Ising chain, with J₁, J₂, J₄, K, L and h

An infinite chain has spins σ = ±1. The energy is the sum over i of w = J₁σᵢ₋₁σᵢ + J₂σᵢ₋₂σᵢ + J₄σᵢ₋₄σᵢ + Kσᵢ₋₃σᵢ₋₂σᵢ₋₁σᵢ + Lσᵢ₋₄σᵢ₋₃σᵢ₋₁σᵢ − hσᵢ. Bound the least energy per site, E₀, over all sequences, for (J₁, J₂, J₄, K, L, h) = (−1, −1, 3, 4, 2, 1) and (−2, 1, 2, 1, 1, 1).

A sequence is a walk v → v′ on 16 states, the last four symbols, and w(x) is the cost of appending x. For any function u, u(v′) − u(v) telescopes, so E₀ ≥ min [w + u(v′) − u(v)] over all steps. Any cycle's mean cost is an upper bound, and the best u reaches the minimum mean cycle.

For (−1, −1, 3, 4, 2, 1), no step is cheaper than appending + to −+−+, so E₀ ≥ −1 + 1 − 3 − 4 − 2 − 1 = −10.

v | w(+) | w(−)
++++ | 6 | −6
+++− | −4 | 4
++−+ | 0 | 0
++−− | 6 | −6
+−++ | −6 | 6
+−+− | 8 | −8
+−−+ | 4 | −4
+−−− | 2 | −2
−+++ | −4 | 4
−++− | −6 | 6
−+−+ | −10 | 10
−+−− | 4 | −4
−−++ | −8 | 8
−−+− | −2 | 2
−−−+ | 2 | −2
−−−− | −8 | 8

Write the state as abde. A linear program finds the best polynomial u of each degree.
Karp's algorithm finds the cycle (++++−+−−−−+−), which gives E₀ ≤ −14/3. Gaps are relative to the full range of the energy per site, from the minimum to the maximum mean cycle, 41/3.
Degree 1, 4 coefficients: u = a/2 gives E₀ ≥ −9, a gap of 32%.
Degree 2, 10 coefficients: u = (a + b + d + e − ab − 4ad + ae − be)/2 gives E₀ ≥ −7, a gap of 17%.
Degree 3, 14 coefficients: nothing is gained, and the gap stays at 17%.
Degree 4, 15 coefficients: u = (3a + 6b + 3d + 2ad + 3ae + 6bd − 3abd + 3abe − 10abde)/6 gives E₀ ≥ −14/3. Then no excess Δ = w + u(v′) − u(v) + 14/3 is negative:

v | u | Δ(+) | Δ(−)
++++ | 13/6 | 32/3 | 0
+++− | 7/2 | 0 | 8/3
++−+ | 17/6 | 10/3 | 0
++−− | −5/2 | 32/3 | 2
+−++ | 3/2 | 0 | 32/3
+−+− | −11/6 | 32/3 | 0
+−−+ | −5/2 | 20/3 | 2
+−−− | 5/6 | 22/3 | 0
−+++ | 17/6 | 0 | 28/3
−++− | 3/2 | 0 | 20/3
−+−+ | −23/6 | 0 | 50/3
−+−− | 3/2 | 14/3 | 0
−−++ | −9/2 | 4 | 56/3
−−+− | −7/6 | 0 | 28/3
−−−+ | 3/2 | 2/3 | 0
−−−− | −11/6 | 0 | 38/3

Δ vanishes along −−+− → −+−+ → +−++ → −+++ → ++++ → +++− → ++−+ → +−+− → −+−− → +−−− → −−−− → −−−+ → −−+−, which repeats (++++−+−−−−+−), so E₀ = (J₂ − J₄ − K − 3L)/3 = −14/3. No other cycle ties. A cheapest fault, …(++++−+−−−−+−) ++++−++++−+−−−−+− (++++−+−−−−+−)…, pays 10/3 on ++−+ → +−++. Now vary J₂ alone. As E₀ is concave, certificates at the crossings and limits (not shown) prove the whole table.

a ground state | E₀ | range
(+) | 7 + J₂ | J₂ ≤ −17
(++++−+−−−−+−) | (J₂ − 13)/3 | −17 ≤ J₂ ≤ 5/2
(++++−−−−) | −7/2 | 5/2 ≤ J₂ ≤ 15/2
(++++−−) | (−3 − J₂)/3 | 15/2 ≤ J₂ ≤ 9
(++−−) | 5 − J₂ | J₂ ≥ 9

For (−2, 1, 2, 1, 1, 1), no step is cheaper than appending + to −+−+, so E₀ ≥ −2 − 1 − 2 − 1 − 1 − 1 = −8.

v | w(+) | w(−)
++++ | 2 | −2
+++− | 2 | −2
++−+ | −2 | 2
++−− | 2 | −2
+−++ | −2 | 2
+−+− | 6 | −6
+−−+ | −2 | 2
+−−− | 2 | −2
−+++ | −4 | 4
−++− | 0 | 0
−+−+ | −8 | 8
−+−− | 0 | 0
−−++ | −4 | 4
−−+− | 0 | 0
−−−+ | −4 | 4
−−−− | −4 | 4

Karp's algorithm finds the cycle (++++−−−−), which gives E₀ ≤ −3. Gaps are relative to the full range, 10.
Degree 1, 4 coefficients: u = a/2 gives E₀ ≥ −7, a gap of 40%.
Degree 2, 10 coefficients: u = (a + b + d + e + 2bd − 2be + 2de)/2 gives E₀ ≥ −3. Then no excess Δ = w + u(v′) − u(v) + 3 is negative:

v | u | Δ(+) | Δ(−)
++++ | 3 | 5 | 0
+++− | 2 | 1 | 0
++−+ | −2 | 5 | 4
++−− | 1 | 5 | 0
+−++ | 2 | 1 | 4
+−+− | −3 | 9 | 0
+−−+ | 1 | 1 | 0
+−−− | 0 | 5 | 0
−+++ | 2 | 0 | 7
−++− | 1 | 0 | 3
−+−+ | −3 | 0 | 11
−+−− | 0 | 4 | 3
−−++ | 1 | 0 | 7
−−+− | −4 | 4 | 7
−−−+ | 0 | 0 | 3
−−−− | −1 | 0 | 7

Δ vanishes along −−−− → −−−+ → −−++ → −+++ → ++++ → +++− → ++−− → +−−− → −−−−, which repeats (++++−−−−), so E₀ = (J₁ − 2J₄)/2 = −3. No other cycle ties. A cheapest fault, …(++++−−−−) +++++−−−− (++++−−−−)…, pays 5 on ++++ → ++++. Now vary K alone.

a ground state | E₀ | range
(++−−) | K | K ≤ −7/2
(++++−−) | (K − 7)/3 | −7/2 ≤ K ≤ −2
(++++−−−−) | −3 | −2 ≤ K ≤ 10/3
(++++−) | (−5 − 3K)/5 | 10/3 ≤ K ≤ 25/4
(+++−) | (3 − 2K)/2 | K ≥ 25/4